Gap of a frustration-free condensate with 3 modes

N bosons with annihilators a, b, c have the Hamiltonian H/N, where H = 2B₁†B₁ + B₂†B₂ + 2B₃†B₃ + B₄†B₄ + B₅†B₅ and
B₁ = a² − 2bc
B₂ = ab − 2ac
B₃ = ab − b²
B₄ = ac − bc
B₅ = bc − 2c²
Bound the least nonzero level Δ as N → ∞.

All bounds are rounded outwards (lower ones down, upper ones up). The percentage width comes from the printed bounds.

H is a sum of positive terms hᵢⱼ, one for each pair of particles. On monomials in the creation operators it acts by differentiation, and is an integer matrix. Two particles: H = [[4,0,0,0,−4,0], [0,3,−2,−4,0,0], [0,−2,5,0,−1,0], [0,−2,0,4,0,0], [−8,0,−1,0,10,−4], [0,0,0,0,−2,8]] on a²,ab,ac,b²,bc,c². So a pair term has norm at most 14.426.

Upper bounds. A condensate φ on which every B vanishes has zero energy. Move one boson to an eigenvector of the weighted sum of ∇B∇Bᵀ/|φ|². That state is an eigenstate of H/N up to an error of order 1/√N, so each nonzero eigenvalue x is at least Δ. For example, by amplitudes a:b:c,
2:2:1 has [[41,−25,−32], [−25,22,6], [−32,6,52]]/9, x(9x² − 115x + 277) = 0, so Δ ≤ 3.2203.

Lower bounds. H² sums products of pair terms that coincide (≥ 0), share one particle (T) or are disjoint (R ≥ 0). If T + tR ≥ κH for n particles and some fixed t, averaging over the n-subsets of N particles gives T + tR(n − 3)/(N − 3) ≥ κH(N − 2)/(n − 2). For large N the left side is at most H², so Δ ≥ κ/(n − 2). For n = 3, κ is the least generalized eigenvalue away from the zero mode. On the class of connected states on which H acts:
a³,a²b,a²c,ab²,abc,ac²,b³,b²c,bc²,c³: H = [[12,0,0,0,−4,0,0,0,0,0], [0,10,−4,−4,0,0,0,−8,0,0], [0,−4,14,0,−1,0,0,0,−8,0], [0,−4,0,10,−2,0,−12,0,0,0], [−24,0,−2,−4,18,−8,0,−6,0,0], [0,0,0,0,−4,18,0,0,−2,0], [0,0,0,−4,0,0,12,0,0,0], [0,−8,0,0,−3,0,0,24,−4,0], [0,0,−8,0,0,−2,0,−4,28,−12], [0,0,0,0,0,0,0,0,−4,24]], T = [[96,0,0,16,−64,16,0,24,0,0], [0,106,−64,−52,30,0,48,−160,48,0], [0,−64,170,12,−17,12,0,70,−224,48], [48,−52,12,106,−40,16,−180,40,0,0], [−384,60,−34,−80,288,−184,24,−194,48,0], [48,0,12,16,−92,228,0,24,−62,12], [0,16,0,−60,4,0,120,0,0,0], [72,−160,70,40,−97,24,0,368,−136,48], [0,48,−224,0,24,−62,0,−136,562,−408], [0,0,16,0,0,4,0,16,−136,408]], κ = −1.460
That proves nothing.

Lower bounds on Δ as n grows. Knabe's version uses only the n-particle gap ε and the pair term's norm, and the other columns are κ/(n − 2):
n | largest matrix | gap ε of H ≥ | Knabe (ε − 14.426)/(n − 2) | t = 0 | t = 1 | t = 100 | seconds
3 | 10 | 4.59 | none | fails (≈ −1.5) | fails (≈ −1.5) | fails (≈ −1.5) | 0.01
4 | 15 | 8.462 | none | 0.953 | 1.60 | 3.126 | 0.02
5 | 21 | 11.71 | none | 1.64 | 2.19 | 3.193 | 0.02
7 | 36 | 18.17 | 0.7488 | 2.12 | 2.60 | 3.207 | 0.02
10 | 66 | 27.83 | 1.6755 | 2.40 | 2.83 | 3.2133 | 0.04
15 | 136 | 43.93 | 2.26 | 2.59 | 2.97 | 3.2162 | 0.08
25 | 351 | 76.13 | 2.68 | 2.72 | 3.07 | 3.2180 | 0.6

So 3.2180 ≤ Δ ≤ 3.2203, a width of 0.071% of the upper bound. A worst state (uncertified) at n = 25, t = 100 has mean composition 43:45:12%, against 44:44:11% (100% in all before rounding) for the best condensate above.